Frustrating spins 1/2 on an 11-site fragment of the face-centred cubic lattice

All 11 sites have spin s = 1/2. H = Σ J Sᵢ·Sⱼ over 22 bonds:
J = 1 on 1–5, 1–6, 2–5, 2–7, 3–6, 3–8, 4–7, 4–8, 5–9, 5–10, 6–10, 6–11, 7–9, 7–10, 8–10, 8–11
J = x on 5–6, 5–7, 6–8, 7–8, 9–10, 10–11
As x rises from 0, bound the first point x* at which the ground state's total spin changes.

Bounds are rounded outwards (lower ones down, upper ones up), and the intercepts and slopes of the states' lines are rounded up. Percentages come from the printed bounds.

Write H = A + xB. For x ≤ 0, Lieb–Mattis applies to the sublattices {1,2,3,4,9,10,11} and {5,6,7,8}, of spins 7×1/2 = 7/2 and 4×1/2 = 2, so S = 3/2. Let E be the lowest energy with S = 3/2, and F that of the other 5 sectors. Certified diagonalization (<0.1 s) gives, at x = 0:
S | multiplets | energy ≥ | slope ⟨B⟩ ≤
1/2 | 132 | −5.170 | 0.886
3/2 | 165 | −5.804 | 1.266
5/2 | 110 | −4.204 | 1.322
7/2 | 44 | −2.038 | 1.358
9/2 | 10 | 0.633 | 1.350
The one sector left out has energy ≥ 3.999.

Split B into solvable pieces, with S(…) summing spins:
  S(5,8)·S(6,7) ≥ −1×(1 + 1) = −2
  S₁₀·S(9,11) ≥ −(1/2)×(1 + 1) = −1
So B ≥ −2 − 1 = −3. By Weyl, F ≥ −5.17 − 3x while E's state at x = 0 gives E ≤ −5.803 + 1.266x, so x* ≥ 0.633/4.266 ≥ 0.148.

E and F are concave, so they lie above their chords and below their states' lines ⟨A⟩ + x⟨B⟩. The spin holds while one of E's lines is under F's chords, and has changed once one of F's lines is under E's chords. A coarse scan first finds the spin changed at x = 1.5, so start there.
x = 1.5: E ≥ −4.97 with line −1.48 − 2.326x, and F ≥ −5.072 (S = 1/2) with line −2.426 − 1.763x.
  −5.803 + 1.266x minus F's chord is −0.633 at 0 and 1.168 at 1.5, so x* ≥ 1.5×0.633/1.801 ≥ 0.52.
  −2.426 − 1.763x minus E's chord is 3.378 at 0 and −0.1005 at 1.5, so x* ≤ 1.5×3.378/3.4785 ≤ 1.46.
x = 1: E ≥ −4.688 with line −5.536 + 0.85x, and F ≥ −4.657 (S = 1/2) with line −4.555 − 0.1x.
  [0, 1] is safe: at worst, at 1, −4.686 < −4.657.
  −5.536 + 0.85x minus F's chord is −0.029 at 1 and 0.811 at 1.5, so x* ≥ 1 + 0.5×0.029/0.84 ≥ 1.01.
  −2.426 − 1.763x minus E's chord is 0.499 at 1 and −0.1005 at 1.5, so x* ≤ 1 + 0.5×0.499/0.5995 ≤ 1.42.
x = 1.2: E ≥ −4.546 with line −5.17 + 0.522x, and F ≥ −4.726 (S = 1/2) with line −3.984 − 0.617x.
  −5.536 + 0.85x minus F's chord is −0.029 at 1 and 0.21 at 1.2, so x* ≥ 1 + 0.2×0.029/0.239 ≥ 1.024.
  −4.555 − 0.1x minus E's chord is 0.033 at 1 and −0.129 at 1.2, so x* ≤ 1 + 0.2×0.033/0.162 ≤ 1.041.
x = 1.03: E ≥ −4.6626 with line −5.5039 + 0.8169x, and F ≥ −4.6608 (S = 1/2) with line −4.4885 − 0.1672x.
  [1, 1.03] is safe: at worst, at 1.03, −4.662 < −4.661.
  −5.5039 + 0.8169x minus F's chord is −0.001693 at 1.03 and 0.20238 at 1.2, so x* ≥ 1.03 + 0.17×0.001693/0.204073 ≥ 1.0314.
  −4.4885 − 0.1672x minus E's chord is 0.001884 at 1.03 and −0.14314 at 1.2, so x* ≤ 1.03 + 0.17×0.001884/0.145024 ≤ 1.0323.

So 1.0314 ≤ x* ≤ 1.0323. The width is 0.087% of the lower end, and Weyl's bound reached 14% of that end. To first order in x, S = 1/2 would cross at (−5.17 + 5.804)/(1.266 − 0.886) ≈ 1.67. Classical spins start to cant near 0.719. Further diagonalization finds a ground state with S = 1/2 at x = 1.04, 1.5, 2, 3, 5 and 10.